Overlapping pair projectors on a sawtooth ring of three triangles

Each site has d states, and Pᵢⱼ projects two sites on the pair state (i,j) = Σₖ|kk⟩/√d. Enclose the lowest eigenvalue E₀ of
  (a) H = −3P₁₂ − 3P₁₃ − 3P₁₅ − 2P₁₆ − 2P₂₃ − 3P₃₄ − 3P₃₅ − 2P₄₅ − 3P₅₆, with d = 3
  (b) H = −4P₁₂ − 3P₁₃ − 3P₁₅ − 4P₁₆ − 4P₂₃ − 4P₃₄ − 3P₃₅ − 4P₄₅ − 4P₅₆, with d = 3
  (c) H = −4P₁₂ − 3P₁₃ − 3P₁₅ − 4P₁₆ − 4P₂₃ − 4P₃₄ − 3P₃₅ − 4P₄₅ − 4P₅₆, with d = 5

Bounds, including intermediate ones, are rounded outwards (lower ones down, upper ones up). Percentages come from the rounded numbers as printed.

(a) Giving each term its own lowest eigenvalue, E₀ ≥ −24. Two projectors that share a site obey PP′P = P/d², so their ranges overlap by 1/d. Divide each bond's coupling into weights w for its two ends. Around one site, Σ wP is then at most the top eigenvalue of the Gram matrix with diagonal w and other entries √(ww′)/d. That matrix is diagonal plus rank one, so a number λ, no less than any w, is at least that eigenvalue if Σ w/(dλ − (d − 1)w) ≤ 1. Split −H into the left sides of
  3P₁₂ + (3/2)P₁₃ + (3/2)P₁₅ + 2P₁₆ ≤ 4.2, as 3/6.6 + 1.5/9.6 + 1.5/9.6 + 2/8.6 ≤ 0.9997
  (3/2)P₁₃ + 2P₂₃ + 3P₃₄ + (3/2)P₃₅ ≤ 4.2, as 1.5/9.6 + 2/8.6 + 3/6.6 + 1.5/9.6 ≤ 0.9997
  (3/2)P₁₅ + (3/2)P₃₅ + 2P₄₅ + 3P₅₆ ≤ 4.2, as 1.5/9.6 + 1.5/9.6 + 2/8.6 + 3/6.6 ≤ 0.9997
So E₀ ≥ −63/5 = −12.6.

For an upper bound, take 3a + b + c with a = (1,2)(3,4)(5,6), b = (1,2)(3,5)(4,6), c = (1,3)(2,4)(5,6). Two such products, drawn together, form loops, and overlap by d^(loops − pairs). Pᵢⱼ multiplies that by 1 if i and j are an odd number of steps apart on a loop, by 1/d if an even number, and by 1/d² if on different loops. So
  ⟨a|H|a⟩ = −(9 + 15/9) = −32/3
  ⟨a|b⟩ = 1/3, ⟨a|H|b⟩ = −(1/3)(12 + 2/3 + 10/9) = −124/27
  ⟨a|c⟩ = 1/3, ⟨a|H|c⟩ = −(1/3)(12 + 2/3 + 10/9) = −124/27
  ⟨b|H|b⟩ = −(6 + 18/9) = −8
  ⟨b|c⟩ = 1/9, ⟨b|H|c⟩ = −(1/9)(17 + 7/3) = −58/27
  ⟨c|H|c⟩ = −(6 + 18/9) = −8
and ⟨H⟩ = [9·(−32/3) + 6·(−124/27) + 6·(−124/27) − 8 + 2·(−58/27) − 8]/[9 + 6·(1/3) + 6·(1/3) + 1 + 2·(1/9) + 1] = −4628/411 ≤ −11.2603.

Hence −12.6 ≤ E₀ ≤ −11.2603, a gap of 16% of the trial energy's depth below the spectrum's mean (at −8/3). Numerically (uncertified) E₀ ≈ −12.1959, so the upper bound has 70% of the slack.

(b) Term by term, E₀ ≥ −33. Split −H into the left sides of
  4P₁₂ + (3/2)P₁₃ + (3/2)P₁₅ + 4P₁₆ ≤ 6, as 4/10 + 1.5/15 + 1.5/15 + 4/10 = 1
  (3/2)P₁₃ + 4P₂₃ + 4P₃₄ + (3/2)P₃₅ ≤ 6, as 1.5/15 + 4/10 + 4/10 + 1.5/15 = 1
  (3/2)P₁₅ + (3/2)P₃₅ + 4P₄₅ + 4P₅₆ ≤ 6, as 1.5/15 + 1.5/15 + 4/10 + 4/10 = 1
So E₀ ≥ −18.

For an upper bound, take 2a + 2b + c with a = (1,2)(3,4)(5,6), b = (1,6)(2,3)(4,5), c = (1,2)(3,6)(4,5). So
  ⟨a|H|a⟩ = −(12 + 21/9) = −43/3
  ⟨a|b⟩ = 1/9, ⟨a|H|b⟩ = −(1/9)(24 + 9/3) = −3
  ⟨a|c⟩ = 1/3, ⟨a|H|c⟩ = −(1/3)(16 + 3/3 + 14/9) = −167/27
  ⟨b|H|b⟩ = −(12 + 21/9) = −43/3
  ⟨b|c⟩ = 1/3, ⟨b|H|c⟩ = −(1/3)(16 + 3/3 + 14/9) = −167/27
  ⟨c|H|c⟩ = −(8 + 25/9) = −97/9
and ⟨H⟩ = [4·(−43/3) + 8·(−3) + 4·(−167/27) + 4·(−43/3) + 4·(−167/27) − 97/9]/[4 + 8·(1/9) + 4·(1/3) + 4 + 4·(1/3) + 1] = −5371/339 ≤ −15.8436.

Hence −18 ≤ E₀ ≤ −15.8436, a gap of 18% of the trial energy's depth below the spectrum's mean (at −11/3). Numerically E₀ ≈ −17.0950, so the upper bound has 58% of the slack.

(c) Term by term, E₀ ≥ −33. Split −H into the left sides of
  4P₁₂ + (3/2)P₁₃ + (3/2)P₁₅ + 4P₁₆ ≤ 5.1, as 4/9.5 + 1.5/19.5 + 1.5/19.5 + 4/9.5 ≤ 0.9960
  (3/2)P₁₃ + 4P₂₃ + 4P₃₄ + (3/2)P₃₅ ≤ 5.1, as 1.5/19.5 + 4/9.5 + 4/9.5 + 1.5/19.5 ≤ 0.9960
  (3/2)P₁₅ + (3/2)P₃₅ + 4P₄₅ + 4P₅₆ ≤ 5.1, as 1.5/19.5 + 1.5/19.5 + 4/9.5 + 4/9.5 ≤ 0.9960
So E₀ ≥ −153/10 = −15.3.

For an upper bound, take 3a + 2b + c with a = (1,2)(3,4)(5,6), b = (1,6)(2,3)(4,5), c = (1,2)(3,6)(4,5). So
  ⟨a|H|a⟩ = −(12 + 21/25) = −321/25
  ⟨a|b⟩ = 1/25, ⟨a|H|b⟩ = −(1/25)(24 + 9/5) = −129/125
  ⟨a|c⟩ = 1/5, ⟨a|H|c⟩ = −(1/5)(16 + 3/5 + 14/25) = −429/125
  ⟨b|H|b⟩ = −(12 + 21/25) = −321/25
  ⟨b|c⟩ = 1/5, ⟨b|H|c⟩ = −(1/5)(16 + 3/5 + 14/25) = −429/125
  ⟨c|H|c⟩ = −(8 + 25/25) = −9
and ⟨H⟩ = [9·(−321/25) + 12·(−129/125) + 6·(−429/125) + 4·(−321/25) + 4·(−429/125) − 9]/[9 + 12·(1/25) + 6·(1/5) + 4 + 4·(1/5) + 1] = −6957/515 ≤ −13.5087.

Hence −15.3 ≤ E₀ ≤ −13.5087, a gap of 15% of the trial energy's depth below the spectrum's mean (at −33/25).